Half molecule, half atom: a lower bound for (μ⁺, μ⁺, p̄)

With rounded mass ratios and Coulomb forces alone, (μ⁺, μ⁺, p̄) has masses 1, 1 and 9 and charges 1, 1 and −1. In the 3D continuum (ħ = 1),
H = p₁²/2 + p₂²/2 + p₃²/18 + 1/r₁₂ − 1/r₁₃ − 1/r₂₃.
E is the bottom of the spectrum at zero total momentum, with no exchange symmetry imposed.

Final and intermediate bounds are rounded outwards (lower ones down, upper ones up), with their coefficients and those of P rounded in the safe direction. Gaps come from the printed bounds.

1. The split. H is the sum of a molecule with 1 and 2 fixed and an atom with 3 fixed, so E is at least the sum of their lowest energies:
H′ = p₃²/18 + 0.1(1.05/r₁₂ − 1/r₁₃ − 1/r₂₃),
H″ = p₁²/2 + p₂²/2 + 0.895/r₁₂ − 0.9/r₁₃ − 0.9/r₂₃.
By scaling, H′ is at least 9·0.1² times the least value of ε + 1.05/R, where ε is the lowest level of h = −∇²/2 − 1/r₁ − 1/r₂ with centres R apart.

2. The molecule at a few distances. Put ξ = (r₁ + r₂)/R, η = (r₂ − r₁)/R, x = η² and ψ = (ξ + c)^σ·e^(−pξ)P(x), with σ = 2R/(2p) − 1. Then hψ/ψ + 2p²/R² = (GP/P − f)/(2r₁r₂), where y = 1/(ξ + c),
f = σ[2pc + σ + 1 − 2(p(c² − 1) + cσ)y + (σ − 1)(c² − 1)y²] and GP = (1 − x)(p²P − 2P′ − 4xP″) + 4xP′.
By Barta's inequality, P > 0 and GP ≥ P·max f prove that h is at least −2p²/R². P comes from the power series, and a polynomial is nonnegative on [0, 1] if its coefficients' running sums are.
R = 1.2, p = 0.997: σ = 2.4/1.994 − 1 ≈ 0.20361, and c = 0.92 gives f ≤ 0.6186 − 0.0139y + 0.0250y² ≤ 0.6186 for 0 < y ≤ 1/1.92. P = 1 + 0.187x has GP − 0.6186P = 0.001409 + 0.198192483x − 0.185879683x² ≥ 0. So R²ε ≥ −1.988018.
R = 2.2, p = 1.61: σ = 4.4/3.22 − 1 ≈ 0.36646, and c = 0.9 gives f ≤ 1.563 − 0.017y + 0.045y² ≤ 1.567 for 0 < y ≤ 1/1.9. P = 1 + 0.51x + 0.08x² has GP − 1.567P = 0.0051 + 0.030701x + 0.360037x² − 0.207368x³ ≥ 0. So R²ε ≥ −5.1842.
R = 4.2, p = 2.63: σ = 8.4/5.26 − 1 ≈ 0.59696, and c = 0.9 gives f ≤ 3.780 − 0.044y + 0.046y² ≤ 3.78 for 0 < y ≤ 1/1.9. P = 1 + 1.56x + 0.61x² + 0.11x³ has GP − 3.78P = 0.0169 + 0.016664x + 0.023145x² + 0.74575x³ − 0.760859x⁴ ≥ 0. So R²ε ≥ −13.8338.
R = 9.3, p = 5.15: σ = 18.6/10.3 − 1 ≈ 0.80583, and c = 0.926 gives f ≤ 9.141 − 0.019y + 0.023y² ≤ 9.141 for 0 < y ≤ 1/1.926. P = 1 + 8.69x + 14.7x² + 10.6x³ + 4.3x⁴ + 1.14x⁵ has GP − 9.141P = 0.0015 + 0.262735x + 1.027525x² − 1.23685x³ + 0.60195x⁴ + 31.16816x⁵ − 30.23565x⁶ ≥ 0. So R²ε ≥ −53.045.

3. Between them. R²ε is concave, since in units of R the operator R²h is linear in R. So it lies above its chords, and for U = ε + 1.05/R:
R ≤ 0.75: the united atom gives R²ε ≥ −2R², and U ≥ −0.6.
0.75 to 1.2: R²ε ≥ 0.313 − 1.918R, so U ≥ 0.313/R² − 0.868/R ≥ −0.601, with the minimum at R = 0.75.
1.2 to 2.2: R²ε ≥ 1.848 − 3.197R, so U ≥ 1.848/R² − 2.147/R ≥ −0.624, with the minimum at R ≈ 1.72.
2.2 to 4.2: R²ε ≥ 4.330 − 4.325R, so U ≥ 4.330/R² − 3.275/R ≥ −0.620, with the minimum at R ≈ 2.64.
4.2 to 9.3: R²ε ≥ 18.46 − 7.689R, so U ≥ 18.46/R² − 6.639/R ≥ −0.597, with the minimum at R ≈ 5.56.
R ≥ 9.3: ε rises with R (Lieb and Simon), so U ≥ −53.045/9.3² ≥ −0.614.
So H′ ≥ −9·0.1²·0.624 ≥ −0.0562.

4. The atom. Without 0.895/r₁₂ the ground state is exp(−0.9r₁₃ − 0.9r₂₃), at −0.405 − 0.405 = −0.81, and the next level is 0.30375 higher. The bare ground state has ⟨r₁₂⟩ = 35/(16·0.9) = 175/72, so by Cauchy–Schwarz 0.895/r₁₂ is at least 0.895/(175/72) times its projector. That lifts this one state and leaves the next level where it is.
H″ ≥ −0.81 + min(0.895/(175/72), 0.30375) ≥ −0.5063. Together, E ≥ −0.0562 − 0.5063 = −0.5625.

5. Bazley's bound on the whole of H. With p₃² dropped, the bare state exp(−r₁₃ − r₂₃) has ⟨r₁₂⟩ = 35/16, and the same projection gives E ≥ −1 + min(1/(35/16), 3/8) = −0.625.

6. A trial state. Any state's mean energy bounds E from above. Put r₁₂ = x + y, r₁₃ = x + z, r₂₃ = y + z, with volume r₁₂r₁₃r₂₃ dx dy dz. For the weight exp(−αx − βy − γz), let Π = αβγ. In units of 1/Π³, the overlap (the integral of 1) is 2(α + β + γ)(αβ + αγ + βγ) − 4Π, and the integral of 1/r₁₂ is 2α²β² + (α + β + γ)Π. By parts, ψ = e^(−F) has ⟨p²⟩ = ⟨∇²F⟩/2. Between two exponentials with exponents a, b and a′, b′ at a particle, its p² gives (a + b)(a′ + b′) − (ab′ + a′b)(1 − cos θ), with θ the angle there, and the integral of 1 − cos θ₁ is 4α²(β + γ). Take ψ = φ + χ, with φ = exp(r₁₂ − 7r₁₃ − 3r₂₃) and χ = exp(r₁₂ − 3r₁₃ − 7r₂₃).
φ² has (α, β, γ) = (12, 4, 20), Π = 960 and overlap 2·36·368 − 4·960 = 22656. 1/r₁₂ gives 2·48² + 34560 = 39168, 1/r₁₃ gives 2·240² + 34560 = 149760 and 1/r₂₃ gives 2·80² + 34560 = 47360.
Then p₁² gives −39168 + 7·149760 = 1009152, p₂² gives −39168 + 3·47360 = 102912 and p₃² gives 7·149760 + 3·47360 = 1190400. The kinetic energy is (1/2)·1009152 + (1/2)·102912 + (1/18)·1190400 = 1866496/3 and the net attraction is −39168 + 149760 + 47360 = 157952.
φχ has (α, β, γ) = (8, 8, 20), Π = 1280 and overlap 2·36·384 − 4·1280 = 22528. 1/r₁₂ gives 2·64² + 46080 = 54272, 1/r₁₃ gives 2·160² + 46080 = 97280 and 1/r₂₃ gives 2·160² + 46080 = 97280. The three 1 − cos θ give 7168, 7168 and 25600.
Then p₁² gives 12·22528 + 10·7168 = 342016, p₂² gives 12·22528 + 10·7168 = 342016 and p₃² gives 100·22528 − 58·25600 = 768000. The kinetic energy is (1/2)·342016 + (1/2)·342016 + (1/18)·768000 = 1154048/3 and the net attraction is −54272 + 97280 + 97280 = 140288.
χ² mirrors φ², so φχ counts with the relative weight (3/4)³ = 27/64. The sums are about 32160 for the norm, 784453 for the kinetic energy and 217136 for the attraction.
Multiplying the exponents by λ gives ⟨H⟩ ≤ 24.393λ² − 6.7517λ. At λ ≈ 0.1384, E ≤ −6.7517²/(4·24.393) ≤ −0.4671.

Result: −0.5625 ≤ E ≤ −0.4671. Relative to the trial state's total binding, 0.4671, the gaps are 20.4% (molecule plus atom) and 33.8% (Bazley). A large basis gives −0.4725 (uncertified), 0.09 above the lower bound and 0.0054 below the upper.